Bounds from concavity in the attractive Hubbard model on a chain with triangles, four-rings and four sites per cell at n = 1/4

Spin-½ electrons move on an infinite one-dimensional lattice with sites A, B, C and D in each cell. Each cell's bonds, with the far end's cell offset in brackets, are of four types:
  α: A–B, A–B(1)
  β: B–D, D–B(1)
  γ: C–D
  δ: D–D(1)
Coordination numbers are 2 for A, 4 for B, 1 for C, and 5 for D.

  H = −Σ_bonds t T_ij + Σ_sites U d_i,

with T_ij = Σ_σ (c†_iσ c_jσ + h.c.), n_i = n_i↑ + n_i↓ and d_i = n_i↑ n_i↓. Here t = 1 and U = −8. There are n = 1/4 electrons per site, or 1 per cell, and e is the ground-state energy per site. What do energy bounds at other values of U prove about w = ⟨∂H/∂U⟩ per site, in any ground state at U = −8?

Bounds on e and w are rounded outwards (lower ones down, upper ones up), and a tiny safety margin can shift even round values. Gaps come from the printed numbers.

Here w = 0.25⟨d_i on A⟩ + 0.25⟨d_i on B⟩ + 0.25⟨d_i on C⟩ + 0.25⟨d_i on D⟩, averaged over equivalent terms. The ground state at U = −8 is a trial state at any other U, so e(U) ≤ e(−8) + (U + 8)w. A lower bound at a larger U therefore limits w from below, and one at a smaller U from above.

Lower bounds come from Anderson's argument. In a symmetry-averaged state equivalent terms have equal means, so one cell of H − μ Σ n_i has the same mean as any cluster operator h with the same total coefficient for each type of term. That mean is at least the lowest level of h over all particle numbers, or the sum of these if several clusters share h. The coefficients are optimized on the sites A0 D0 B1 D1 (I) and C0 D0 B1 D1 (II), and then on D0 A1 B1 C1 D1 B2 D2, there with T_ij and S_i·S_j allowed on further pairs (S_i the spin at i), in 0.9 s a point. Sites are named by position, so B1 is site B of cell 1. Upper bounds are from matrix-product states of bond dimension up to 56. The gap between the two is given relative to the energy that the upper bound gains over uncorrelated sites, filled at random so as to minimize just the on-site terms.

At U = −8, with sites numbered from 1 as listed, the coefficients on four sites, at μ = −5.68, round to
  h on I = −2 T_13 − 1.5(T_23 + T_34)/2 + 0.15 T_24 − 8 d_1 − 8.15 d_3 + 5.68 n_1 + 5.47 n_3 + 0.31(n_2 + n_4)/2.
  h on II = −0.82 T_23 + 0.32 T_34 − T_12 − 1.15 T_24 + 0.15 d_3 − 8 d_1 − 7.72 d_2 − 0.28 d_4 + 0.21 n_3 + 5.68 n_1 + 4.78 n_2 + 0.59 n_4.
With 0, 1, 2, … electrons the lowest levels are about 0.000, 0.005, −0.0005, 0.005, 0.010, 1.39, 1.83, 5.96, 6.77 on I; 0.000, 0.017, 0.005, 0.012, 0.08, 1.90, 2.97, 5.50, 6.67 on II. The proved minima give e ≥ [−0.0005 − 0.0001 − 5.68]/4 ≥ −1.421. A separate certificate, not shown, has less rounded coefficients, and its own minima over all particle numbers give −1.419.

At U = −16, the coefficients on four sites, at μ = −8.9, round to
  h on I = −2 T_13 − 1.43(T_23 + T_34)/2 + 0.09 T_24 − 16 d_1 − 16.04 d_3 + 8.9 n_1 + 8.75 n_3 + 0.17(n_2 + n_4)/2.
  h on II = −0.77 T_23 + 0.2 T_34 − T_12 − 1.09 T_24 + 0.04 d_3 − 16 d_1 − 15.96 d_2 − 0.04 d_4 + 0.15 n_3 + 8.9 n_1 + 8.45 n_2 + 0.28 n_4.
The levels are about 0.000, −0.005, −0.010, −0.002, −0.007, 0.69, 0.89, 3.28, 3.60 on I; 0.000, 0.005, 0.004, 0.008, 0.029, 1.03, 1.62, 2.96, 3.60 on II. The proved minima give e ≥ [−0.0101 − 0.0001 − 8.9]/4 ≥ −2.228. A separate certificate with less rounded coefficients gives −2.225.

The table's other lower bounds, including all those on 7 sites, come from separate certificates that are not shown. Unless stated otherwise, what follows uses the better lower bound in each row.
U | lower bound, 4 sites | lower bound, 7 sites | upper bound | uncorrelated sites | gap
−32 | −4.110 | −4.069 | – | – | –
−24 | −3.148 | −3.093 | – | – | –
−16 | −2.225 | −2.144 | −2.122 | −2.000 | 18%
−12 | −1.797 | −1.698 | – | – | –
−8 | −1.419 | −1.303 | −1.247 | −1.000 | 23%
−6 | −1.260 | −1.143 | – | – | –
−4 | −1.127 | −1.020 | −0.937 | −0.500 | 19%
−2 | −1.020 | −0.935 | – | – | –
0 | −0.939 | −0.882 | – | – | –

The chords from U = −8 are:
  to −32: w ≤ (−1.247 + 4.069)/24 ≤ 0.118
  to −24: w ≤ (−1.247 + 3.093)/16 ≤ 0.116
  to −16: w ≤ (−1.247 + 2.144)/8 ≤ 0.113
  to −12: w ≤ (−1.247 + 1.698)/4 ≤ 0.113
  to −6: w ≥ (−1.143 + 1.247)/2 ≥ 0.052
  to −4: w ≥ (−1.020 + 1.247)/4 ≥ 0.056
  to −2: w ≥ (−0.935 + 1.247)/6 ≥ 0.052
  to 0: w ≥ (−0.882 + 1.247)/8 ≥ 0.045
So 0.056 ≤ w ≤ 0.113, from U = −4 and −16. The trial state has 0.095 (uncertified). With four sites the range is 0.038 to 0.119. The short chord to −6 is not the best, and over so small a step the gap 0.056 amounts to 0.028 in w.

At U = −16 the best chords go to −12 and −24: w ≥ (−1.698 + 2.122)/4 ≥ 0.106 and w ≤ (−2.122 + 3.093)/8 ≤ 0.122, against 0.117 in the trial state.
At U = −4 the best chords go to 0 and −8: w ≥ (−0.882 + 0.937)/4 ≥ 0.013 and w ≤ (−0.937 + 1.303)/4 ≤ 0.092, against 0.056 in the trial state.
Thus w falls by at least 0.014 from U = −16 to −4. Concavity also fills in the table: e(−7) is at least the average of −1.303 and −1.143, so at least −1.223, and at most −1.247 + 1 × (0.113) ≤ −1.134.